Testing a 2-RDM bound against second-order perturbation theory: 8 electrons in 7 orbitals of the cation C=C=C[SH2+] with its C3–S bond stretched to 2.85 Å

The cation C₃H₅S⁺ (SMILES C=C=C[SH2+], with its heavy atoms numbered from the left), with its C3–S bond stretched from 1.81 to 2.85 Å. Bond lengths in Å: C2–C3 1.30; S–H8 1.36. We keep 8 electrons in 7 localized RHF/6-31G orbitals, and freeze the other 30. Filled in the mean field: 1 = σ(S–H8), 2 = sp(S), 3 = p(S), 4 = π(C2–C3). Empty: 5 = π*(C2–C3), 6 = π*′(C2–C3), 7 = σ*(S–H8).

H = Σ h_pq E_pq + ½ Σ (pq|rs)(E_pq E_rs − δ_qr E_ps), where E_pq = a_p†a_q + b_p†b_q, and a and b annihilate up and down electrons. Our bounds are for this finite model, defined by these rounded integrals, with h_pq = h_qp, (pq|rs) = (qp|rs) = (rs|pq) and all others zero. Repulsion integrals under 6 were replaced by their mean field. All energies are in millihartree.
h11 = −3224, h22 = −3274, h33 = −2884, h44 = −2139, h55 = −2249, h66 = −1721, h77 = −2476, h12 = −226, h13 = 12, h14 = 5, h15 = 18, h17 = −247, h23 = 20, h24 = −3, h25 = 106, h27 = −85, h34 = −5, h35 = −158, h37 = −12, h46 = 163, h57 = 5, h67 = −7
(11|11) = 597, (11|22) = 372, (11|33) = 370, (11|44) = 153, (11|55) = 203, (11|66) = 146, (11|77) = 538, (22|22) = 571, (22|33) = 429, (22|44) = 172, (22|55) = 240, (22|66) = 164, (22|77) = 374, (33|33) = 422, (33|44) = 193, (33|55) = 262, (33|66) = 184, (33|77) = 352, (44|44) = 472, (44|55) = 429, (44|66) = 471, (44|77) = 151, (55|55) = 531, (55|66) = 420, (55|77) = 199, (66|66) = 516, (66|77) = 145, (77|77) = 534
(12|12) = 26, (13|13) = 24, (17|17) = 142, (23|23) = 76, (25|25) = 15, (27|27) = 43, (35|35) = 50, (37|37) = 16, (45|45) = 18, (46|46) = 138, (56|56) = 18
(11|12) = 37, (11|17) = −45, (11|23) = 7, (11|25) = −22, (11|27) = 58, (11|35) = 63, (11|37) = 6, (11|46) = −18, (22|17) = 93, (22|23) = 14, (22|25) = −45, (22|27) = −22, (22|35) = 69, (22|46) = −24, (33|12) = 18, (33|17) = 67, (33|23) = 12, (33|25) = −19, (33|27) = 8, (33|35) = 57, (33|46) = −27, (44|13) = −6, (44|15) = −9, (44|17) = 9, (44|23) = −31, (44|25) = 19, (44|35) = −72, (44|46) = −24, (55|13) = −7, (55|15) = −11, (55|17) = 22, (55|23) = −40, (55|25) = 19, (55|35) = −82, (55|46) = −77, (66|15) = −8, (66|17) = 8, (66|23) = −29, (66|25) = 19, (66|35) = −69, (66|46) = 33, (77|12) = 17, (77|17) = −70, (77|23) = 9, (77|25) = −23, (77|27) = 40, (77|35) = 57, (77|46) = −17
(12|17) = 13, (12|27) = 29, (12|35) = 6, (13|15) = 9, (13|23) = 20, (13|25) = 6, (13|37) = 17, (13|57) = 6, (15|23) = 9, (15|37) = 6, (17|25) = −9, (17|27) = −15, (17|35) = 18, (23|25) = 17, (23|35) = 16, (23|37) = 13, (23|46) = 8, (23|57) = 6, (25|35) = −15, (34|45) = −6, (35|46) = 18, (45|56) = −12

To see why a bound on the energy E of the lowest singlet is loose, we weaken the correlation. Let F = Σ ε_p n_p, where ε is the diagonal of the Fock matrix, and replace H by F + λ(H − F). Does the bound get the energy right to second order in λ, and which conditions make it do so? The variational 2-RDM (two-electron reduced density matrix) lower bound, or bootstrap, is a semidefinite program. Its unknowns are the one- and two-body moments (expectation values), and it minimizes ⟨H⟩ under conditions that the true state meets. The moments that it finds, the minimizer, need not be those of any state. They can be taken real, and averaged over spin rotations. We start with the sum rules ⟨N⟩ = 8, ⟨E_pq N⟩ = 8⟨E_pq⟩ and ⟨S²⟩ = 0, and with ⟨O†O⟩ ≥ 0 for every O that removes two electrons (the P condition), adds two (Q) or moves one (G). At each step we try further conditions, shortlist them by their results, and from that list keep the cheapest that gains at least three quarters as much as the best, as λ → 0 when we aim at weak coupling and otherwise at λ = 1.

For orbital 1, say, α1 = a1†a1, β1 = b1†b1, α1′ = 1 − α1, n1 = E11, m1 = 2 − n1, S1 is its spin, and z1 and s1 project on zero and single occupation. A configuration lists the number of electrons in each orbital. The upper bound comes from a trial state, here the lowest singlet eigenvector, at −14523.608. Its main configurations, with their weights rounded down, are 2222000 94.8%, 2220020 2.7%, 0222002 1.1%, 2202200 0.30%, 2212100 0.14%, 1122002 0.14%. Numbers are computed in floating point unless they are called proved. Proved bounds are rounded outwards. Unproved energies and gains can be off by 1 in their last digit, as we round them so that they add up. Working uses the printed numbers, an expectation value given without working uses the unrounded moments, and a 0 may be a small number rounded.

The ε_p = h_pp + Σ_i [2(pp|ii) − (pi|pi)], summed over filled i, are −887, −859, −578, −631, −64, 71 and 153. The mean-field determinant has ⟨H⟩ = −14476.
Second-order perturbation theory lowers the energy by λ² times the sum over excitations of a squared matrix element divided by the rise in F. That is 138²/1404 ≈ 13.56 for 44→66, 142²/2080 ≈ 9.69 for 11→77, 50²/1028 ≈ 2.43 for 33→55, 4·18²/1216 ≈ 1.07 for 34→56, 43²/2024 ≈ 0.91 for 22→77, 4(6² − 6·18 + 18²)/1554 ≈ 0.65 for 13→57, 2·15²/1309 ≈ 0.34 for 23→55, 18²/1134 ≈ 0.29 for 44→55 and 0.72 for the rest, which add up to 29.66.

At λ = 1, ½ and ¼, the lowest singlet's energy less the determinant's, divided by λ², is −47.608, −36.182 and −32.523. The gaps that P, Q and G leave, divided by λ², are 2.936, 1.291 and 0.910. Their limit as λ → 0 comes from another semidefinite program, for the first- and second-order changes in the moments, and is 0.738. It isn't zero, so P, Q and G get even the second-order energy wrong.

Step 1. We aim at weak coupling, and look at λ = ¼, with the lowest eigenvector there as the trial state. We show a few of the moments, rounded, in units of 10⁻⁶. We mostly pick ones that differ a lot from the trial state's, or that a test below depends on.
moment | meaning | trial state | minimizer
z4 | π(C2–C3) empty | 778 | 795
m4n5 | holes in π(C2–C3) times electrons in π*(C2–C3) | 142 | 483
m4n6 | holes in π(C2–C3) times electrons in π*′(C2–C3) | 3089 | 3145
m4n7 | holes in π(C2–C3) times electrons in σ*(S–H8) | 1 | 1047
n6n7 | electrons in π*′(C2–C3) times electrons in σ*(S–H8) | 1 | 935
S4·S6 | spin correlation of π(C2–C3) and π*′(C2–C3) | −45 | −47
E51E73 | electrons from σ(S–H8) to π*(C2–C3) and from p(S) to σ*(S–H8) | 1638 | −5055
Against the trial state, the minimizer changes the terms of H that move no electrons by +0.058. Among the others, it saves most on moving two electrons from σ(S–H8) and p(S) to π*(C2–C3) and σ*(S–H8) (−0.021), then a pair from p(S) to π*(C2–C3) (−0.019), then two electrons from p(S) and π(C2–C3) to π*(C2–C3) and π*′(C2–C3) (−0.016).
With K = n5 + n6 + n7 electrons excited, ⟨K(K − 1)⟩/⟨K⟩ would be 1 for double excitations alone. It is 1.00 in the trial state and 2.01 in the minimizer, whose excitations come in larger bunches.

To leading order, a double excitation's probability is the square of its amplitude, the moment that moves two electrons from given filled to given empty spin orbitals. So the sum of those squares, divided by half the number of excited electrons, should be at most 1 to that order. It is 0.999 in the trial state and 1.044 in the minimizer, which gets more amplitude than it pays for in excited electrons.

To find the numbered tests, we scan thousands of simple inequalities at the minimizer, and pick a few that it breaks, favouring short ones with a large estimated gain.

(1) X = α5 + α6 + β6 − α4′ − β4′ takes integer values, so X(X − 1) ≥ 0.
⟨½X(X − 1)⟩ = ⟨α4′ + β4′ + α4′β4′ − α4′α5 − β4′α5 − α4′α6 − β4′α6 − α4′β6 − β4′β6 + α5α6 + α5β6 + α6β6⟩ = 817 + 817 + 795 − 121 − 121 − 802 − 771 − 771 − 802 + 62 + 64 + 758 = −75, which is impossible. The trial state gives 20.5. Mixing in 75/95.5 ≈ 79% of the trial state would repair it, so alone it can close at most that much of the gap.

(2) The spin of π*′(C2–C3) can couple to π(C2–C3) only while that holds one electron, and S4·S6 is −¾ in a singlet and ¼ in a triplet. So S4·S6 ≥ −¾ s4.
⟨¾ s4 + S4·S6⟩ = ¾(44) + (−47) = −14, which is impossible. The trial state gives 0.

Erdahl's T1 condition is ⟨O†O + OO†⟩ ≥ 0 for any sum O of products of three annihilators. The three-body terms cancel. T2 is like T1, but for products of a creator followed by two annihilators. T2′ extends T2 by letting each of its two squares add its own single annihilators, on any of the same orbitals, to O. Braces limit O to some orbitals. Three sets in braces give the orbitals for each of O's three factors. Doublet or quartet limits O to that spin. We can ask that a few orbitals have a positive reduced density matrix, with only the electron numbers and spins that the other orbitals can complete. Its higher moments are new unknowns, shared with any other condition on those orbitals.
A condition's cost is its number of Lagrange multipliers: one for an equation or inequality, and r(r + 1)/2 for each spin block with r rows, which makes 3724 for P, Q and G.
Several candidates are chosen in advance, with each factor on all the filled or all the empty orbitals. They include two blocks of T2′ that we already expect, together, to get the second order right. To search for good orbitals for another condition, we estimate the gains of many choices at the λ that we look at, solve with up to three of the most promising, and list the best at that λ. Other candidates may just take the orbitals of a numbered test. In all we solve with 18 conditions, and list 13.
condition | cost | gap/λ² at 1 | at ½ | at ¼ | as λ → 0
(1) alone | 1 | 2.459 | 0.968 | 0.768 | 0.738
(2) alone | 1 | 2.936 | 1.258 | 0.846 | 0.633
T2 on {1,2,3,4}†{5,6,7}{5,6,7} | 744 | 2.936 | 1.291 | 0.910 | 0.738
quartet T2 on {1,2,3,5,7} | 1275 | 1.632 | 0.449 | 0.226 | 0.115
T1 on {1,2,3,4}{1,2,3,4}{5,6,7} | 1347 | 2.068 | 0.894 | 0.647 | 0.535
T2′ on {1,2,3,4}†{5,6,7}{5,6,7} | 1353 | 2.696 | 0.816 | 0.372 | 0.056
density matrices of {1,2,3,7} and {1,3,5,7} | 1804 | 0.650 | 0.176 | 0.120 | 0.116
T2′ on {1,3,5,7}†{1,3}{1,3,5,7} | 1806 | 2.468 | 0.832 | 0.492 | 0.352
doublet T1 on {1,2,3}{1,3,5,6,7}{2,3,5,6,7} | 1953 | 1.806 | 0.749 | 0.510 | 0.367
T2′ on {5,6,7}†{1,2,3,4}{1,2,3,4} | 2124 | 2.757 | 0.837 | 0.391 | 0.088
T2′ on {1,2,3,4}†{5,6,7}{5,6,7} plus T2′ on {5,6,7}†{1,2,3,4}{1,2,3,4} | 3477 | 2.673 | 0.787 | 0.338 | 0.000
T2 on {1,2,3,4}†{1,2,3,4}{5,6,7} | 5832 | 2.441 | 0.741 | 0.367 | 0.219
doublet T1 | 6328 | 1.035 | 0.376 | 0.278 | 0.234
The cheapest that gets the second order right, to these digits, is T2′ on {1,2,3,4}†{5,6,7}{5,6,7} plus T2′ on {5,6,7}†{1,2,3,4}{1,2,3,4}. We keep quartet T2 on {1,2,3,5,7}.

Step 2. We aim at weak coupling, and look at λ = ¼, with the lowest eigenvector there as the trial state.
moment | meaning | trial state | minimizer
z4 | π(C2–C3) empty | 778 | 785
m4n5 | holes in π(C2–C3) times electrons in π*(C2–C3) | 142 | 480
m4n7 | holes in π(C2–C3) times electrons in σ*(S–H8) | 1 | 853
n6n7 | electrons in π*′(C2–C3) times electrons in σ*(S–H8) | 1 | 830
E72² | a pair from sp(S) to σ*(S–H8) | −11023 | −12247
⟨K(K − 1)⟩/⟨K⟩ is 1.85, against 1.00 in the trial state.

The ratio of squared amplitudes to excited pairs is now 1.003.

(3) W = 3 S4·S6 − S2·S4 vanishes unless π(C2–C3) has an unpaired electron. If only orbital 6 has one too, W ≥ −9/4, and if only 2 has, W ≥ −¼. If both have, W is ½ in the quartet and −½ ± ½√13 in the doublets. So, rounding down, W ≥ −(19/8) s4.
⟨(19/8) s4 + 3 S4·S6 − S2·S4⟩ = (19/8)(41) + 3(−40) − 3 ≈ −25.6, which is impossible. The trial state gives 7.5.

(4) X = α5 + α6 − α4′ takes integer values, so X(X − 1) ≥ 0.
⟨½X(X − 1)⟩ = ⟨α4′ − α4′α5 − α4′α6 + α5α6⟩ = 805 − 122 − 794 + 87 = −24, which is impossible. The trial state gives 0.

We solve with 12 conditions, and list 10.
condition | cost | gap/λ² at 1 | at ½ | at ¼ | as λ → 0
(4) alone | 1 | 1.273 | 0.225 | 0.129 | 0.115
(3) for every choice of orbitals | 210 | 1.632 | 0.447 | 0.212 | 0.079
T2′ on {1,3,4,5}†{6}{1,3,4,6} | 819 | 1.599 | 0.415 | 0.188 | 0.067
density matrix of {1,3,4,6} | 902 | 1.168 | 0.183 | 0.075 | 0.047
quartet T2 on {1,3,4,5,6} | 1275 | 1.271 | 0.233 | 0.104 | 0.059
T2′ on {5,6,7}†{1,2,3,4}{1,2,3,4} | 2124 | 1.632 | 0.427 | 0.177 | 0.016
T2 on {5,6,7}†{1,2,3,4}{5,6,7} | 3294 | 1.616 | 0.441 | 0.214 | 0.096
T2′ on {1,2,3,4}†{5,6,7}{5,6,7} plus T2′ on {5,6,7}†{1,2,3,4}{1,2,3,4} | 3477 | 1.627 | 0.422 | 0.174 | 0.000
T2′ on {3,4,5,6}†{1,3,4}{4,5,6} | 3609 | 1.160 | 0.221 | 0.101 | 0.061
T2 on {1,2,3,4}†{1,2,3,4}{5,6,7} | 5832 | 1.600 | 0.410 | 0.182 | 0.062
The cheapest that gets the second order right, to these digits, is T2′ on {1,2,3,4}†{5,6,7}{5,6,7} plus T2′ on {5,6,7}†{1,2,3,4}{1,2,3,4}. We keep T2′ on {5,6,7}†{1,2,3,4}{1,2,3,4}.

Step 3. We aim at full strength, and look at λ = 1. The unit is now 10⁻⁴.
moment | meaning | trial state | minimizer
m3m4 | holes in p(S) times holes in π(C2–C3) | 20 | 163
m3n7 | holes in p(S) times electrons in σ*(S–H8) | 17 | 101
m4n7 | holes in π(C2–C3) times electrons in σ*(S–H8) | 18 | 323
n6n7 | electrons in π*′(C2–C3) times electrons in σ*(S–H8) | 17 | 305
E53² | a pair from p(S) to π*(C2–C3) | −1134 | −1363
Against the trial state, the minimizer changes the terms of H that move no electrons by +2.37. Among the others, it saves most on moving a pair from p(S) to π*(C2–C3) (−1.14), then a pair from sp(S) to σ*(S–H8) (−0.55), then two electrons from p(S) and π(C2–C3) to π*(C2–C3) and π*′(C2–C3) (−0.53).
⟨K(K − 1)⟩/⟨K⟩ is 1.75, against 1.03 in the trial state.

(5) This tests the amplitude for moving a pair from π(C2–C3) to π*′(C2–C3) with the T2 operators u = a3†a4a6, v = b4†b3a6 and w = b6†b3a4, writing (u,v) for ⟨u†v + vu†⟩.
(u,u) = ⟨α3′α4α6 + α3α4′α6′⟩ = ⟨α4′ − α3′α4′ + α3′α6 − α4′α6⟩ = 319 − 38 + 20 − 299 = 2
(v,v) = ⟨β3β4′α6 + β3′β4α6′⟩ = ⟨β3′ − β3′β4′ − β3′α6 + β4′α6⟩ = 80 − 38 − 27 + 290 = 305
(w,w) = ⟨β3α4β6′ + β3′α4′β6⟩ = ⟨1 − β3′ − α4′ − β6 + β3′α4′ + β3′β6 + α4′β6⟩ = 10000 − 80 − 319 − 300 + 44 + 20 + 290 = 9655
(u,v) = ⟨a4†b4†b3a3⟩ = 17
(u,w) = ⟨−a6†b6†b3a3⟩ = −44
(v,w) = ⟨−a6†b6†b4a4⟩ = 1657
For O = 9u − 6v + w, (O,O) = 81(2) + 36(305) + 9655 − 108(17) + 18(−44) − 12(1657) = −1715, which is impossible. The trial state gives 588.

(6) X = α1′ + α2′ + β2′ + α3′ − α7 takes integer values, so X(X − 1) ≥ 0.
⟨½X(X − 1)⟩ = ⟨α7 + α1′α2′ + α1′β2′ + α1′α3′ − α1′α7 + α2′β2′ + α2′α3′ + β2′α3′ − α2′α7 − β2′α7 − α3′α7⟩ = 160 + 1 + 8 + 2 − 131 + 12 + 0 + 3 − 20 − 19 − 25 = −9, which is impossible. The trial state gives 3.2.

We solve with 11 conditions, and list 7.
condition | cost | gap/λ² at 1 | at ½ | at ¼ | as λ → 0
(5) with any coefficients | 6 | 1.477 | 0.255 | 0.093 | 0.016
T1 on {1,2,3,4}{5,6,7}{5,6,7} | 744 | 1.140 | 0.149 | 0.060 | 0.015
density matrix of {1,2,3,7} | 902 | 0.882 | 0.146 | 0.057 | 0.005
T2′ on {1,2,3,4}†{5,6,7}{5,6,7} | 1353 | 1.627 | 0.422 | 0.174 | 0.000
density matrices of {3,4,5,6} and {3,4,6,7} | 1804 | 0.412 | 0.062 | 0.027 | 0.010
T1 on {1,3,4,5,6,7} | 2695 | 0.634 | 0.106 | 0.047 | 0.015
quartet T2 on {1,2,3,4,5,6} | 4095 | 1.195 | 0.208 | 0.079 | 0.015
The cheapest that gets the second order right, to these digits, is T2′ on {1,2,3,4}†{5,6,7}{5,6,7}. We keep the density matrices of {3,4,5,6} and {3,4,6,7}.

Step 4. We aim at full strength, and look at λ = 1. The unit is now 10⁻⁵.
moment | meaning | trial state | minimizer
m4n5 | holes in π(C2–C3) times electrons in π*(C2–C3) | 537 | 730
m4n7 | holes in π(C2–C3) times electrons in σ*(S–H8) | 177 | 380
n5n7 | electrons in π*(C2–C3) times electrons in σ*(S–H8) | 133 | 419
E72² | a pair from sp(S) to σ*(S–H8) | −5357 | −5701
E51m4 | an electron from σ(S–H8) to π*(C2–C3), times holes in π(C2–C3) | −32 | −789
Against the trial state, the minimizer changes the terms of H that move no electrons by +0.84. Among the others, it saves most on moving a pair from sp(S) to σ*(S–H8) (−0.15), then two electrons from σ(S–H8) and p(S) to π*(C2–C3) and σ*(S–H8) (−0.14), then two electrons from p(S) and π(C2–C3) to π*(C2–C3) and π*′(C2–C3) (−0.14).

(7) This tests the amplitude for moving an electron from σ(S–H8) to π*(C2–C3) with the T1 operators u = a4a5a6, v = a1a4a6 and w = a2a4a6.
(u,u) = ⟨α4α5α6 + α4′α5′α6′⟩ = ⟨α4′ − α4′α5 − α4′α6 + α5α6⟩ = 3065 − 178 − 2944 + 57 = 0
(v,v) = ⟨α1α4α6 + α1′α4′α6′⟩ = ⟨α6 + α1′α4′ − α1′α6 − α4′α6⟩ = 2946 + 75 − 59 − 2944 = 18
(w,w) = ⟨α2α4α6 + α2′α4′α6′⟩ = ⟨α6 + α2′α4′ − α2′α6 − α4′α6⟩ = 2946 + 13 − 4 − 2944 = 11
(u,v) = ⟨a5†a1α4′ − a5†a1α6⟩ = −193 − (−183) = −10
(u,w) = ⟨a5†a2α4′ − a5†a2α6⟩ = 43 − 37 = 6
(v,w) = ⟨−a2†a1α4′ + a2†a1α6⟩ = −8 + 5 = −3
For O = 3u + v − w, (O,O) = 9(0) + 18 + 11 + 6(−10) − 6(6) − 2(−3) = −61, which is impossible. The trial state gives 3.8.

We solve with 9 conditions, and list 7.
condition | cost | gap/λ² at 1 | at ½ | at ¼ | as λ → 0
T1 on {4}{6}{1,2,5} | 27 | 0.405 | 0.059 | 0.026 | 0.010
T1 on {1,2,3,4}{5,6,7}{5,6,7} | 744 | 0.405 | 0.061 | 0.027 | 0.010
density matrix of {1,2,3,7} | 902 | 0.251 | 0.034 | 0.009 | 0.001
T2′ on {1,2,3,4}†{5,6,7}{5,6,7} | 1353 | 0.403 | 0.049 | 0.017 | 0.000
T2 on {1,2,3,4}†{1,2,3,4}{5,6,7} | 5832 | 0.411 | 0.061 | 0.027 | 0.009
T2 on {1,3,4,5,6}†{4,5,6}{1,3,5,6} | 6085 | 0.395 | 0.060 | 0.027 | 0.010
all of T1 | 6958 | 0.272 | 0.035 | 0.013 | 0.005
The cheapest that gets the second order right, to these digits, is T2′ on {1,2,3,4}†{5,6,7}{5,6,7}. We keep the density matrix of {1,2,3,7}.

At λ = 1 the gap is now 0.251, and the error in the second-order energy has gone from 0.738 to 0.001. Leaving out each addition in turn would lose 0.171, 0.002, 0.631 and 0.161 at λ = 1. For comparison, P, Q and G would leave 0.703 with all of T1 at a cost of 6958, or 0.020 with all of T2′ at a cost of 74781.

For the conditions that we kept, the Lagrange multipliers write H as a constant plus terms with nonnegative expectation values (a sum-of-squares certificate, too long to print). Rounding them and the trial state, checking in exact arithmetic and rounding the result outwards proves −14523.860 ≤ E ≤ −14523.607.
Evaluating the certificate in the trial state shows where the remaining gap is, rounded so as to add up: 0.004 in P, 0.019 in Q, 0.138 in G, 0.026 in quartet T2 on {1,2,3,5,7}, 0.001 in T2′ on {5,6,7}†{1,2,3,4}{1,2,3,4}, 0.051 in the density matrices of {3,4,5,6} and {3,4,6,7} and 0.012 in the density matrix of {1,2,3,7}.